A bulk donor with spin–orbit coupling along one axis, in a Zeeman field

In effective atomic units, H = ½p² + 0.4σ_yp_z − ½σ_z − 1/r, with Pauli matrices σ. Enclose E, the second level with L_z = m = 0 and even parity under z → −z combined with σ_z, in the 3D continuum.

Bounds are rounded outwards (lower ones down, upper ones up). Gaps and percentages come from the printed numbers.

Without the attraction, H₀ has the lowest band ½p² − √((0.4p_z)² + 0.5²). At its minimum the spin lies along the field, and the energy is E₀ = −0.5.

Giving 0.36p² to the attraction puts its second level in this sector, n = 2, at −0.125/0.72. Then the band of H₀ − 0.36p² starts at −0.4²/0.56 − 0.28·0.5²/0.32 = −113/224. Together, E ≥ −0.6781.

To prove E ≥ ε, show that H − ε has at most one negative eigenvalue. For a share t of the kinetic energy, write H − ε = [t(p² + λ²)/2 − 1/r] + W. The bracket is diagonal in the Sturmians, which are Coulomb functions with the common exponent λ and ⟨1/r⟩ = 1. Its entries are tλn − 1, with n = radial nodes + ℓ + 1, so only the first few are negative. If W ≥ 0, then W ≥ WP(PWP)⁻¹PW for any projector P (Aronszajn), and with P on a few Sturmians that leaves a finite matrix.

Now P takes all Sturmians with n ≤ N. The upper bound is Rayleigh–Ritz's in the same shells, with its own λ, and both are checked in interval arithmetic.
N | functions | λ | t | lower | upper | gap/binding | seconds, given λ
2 | 3 | 0.65 | 0.72 | −0.659 | −0.625 | 0.25 | 0.009
3 | 6 | 0.7 | 0.56 | −0.6381 | −0.6351 | 0.022 | 0.009
5 | 15 | 0.7 | 0.55 | −0.636334 | −0.636297 | 2.7e-4 | 0.01
7 | 28 | 0.8 | 0.425 | −0.63630945 | −0.63630911 | 2.5e-6 | 0.01
10 | 55 | 0.8 | 0.42 | −0.63630927514 | −0.63630927486 | 2.1e-9 | 0.01
The binding energy obeys 0.13630927486 ≤ E₀ − E ≤ 0.13630927514, and relative gaps use its lower end. The earlier lower bound falls short of the best upper one by 31% (shared kinetic energy).

Keeping only the lowest angular momenta, at N = 5 and the same λ, with t searched afresh:
max ℓ | its weight in ψ at N = 10 (uncertified) | lower | upper
0 | 0.9852 | −0.663 | −0.624
1 | 0.0101 | −0.6380 | −0.6352
2 | 0.0046 | −0.63674 | −0.63619
3 | 9.2e-5 | −0.636337 | −0.636291

The best Ritz function's moments (uncertified) are ⟨1/r⟩ ≈ 0.267, ⟨r⟩ ≈ 5.52, ⟨σ_yp_z⟩ ≈ −0.0650 and ⟨σ_z⟩ ≈ 0.980.

Other levels, bounded the same way:
sector | level | lower | upper | level − E ≥ | ≤
m = 0, odd parity | 1 | −0.66271 | −0.66270 | −0.02641 | −0.02639
m = 1, even parity | 1 | −0.63291 | −0.63290 | 0.00339 | 0.00341
m = 1, odd parity | 1 | −0.56492 | −0.56491 | 0.07138 | 0.07140
m = 0, even parity | 1 | −1.03037 | −1.03036 | −0.39407 | −0.39405

Varying the Zeeman field:
Zeeman field | E₀ | binding at least | at most
0 | −0.08 | 0.12499 | 0.12501
0.25 | −0.25 | 0.14556 | 0.14557
0.5 | −0.5 | 0.13630 | 0.13631
1 | −1 | 0.13098 | 0.13099
2 | −2 | 0.12810 | 0.12813
So the binding energy isn't monotonic in it.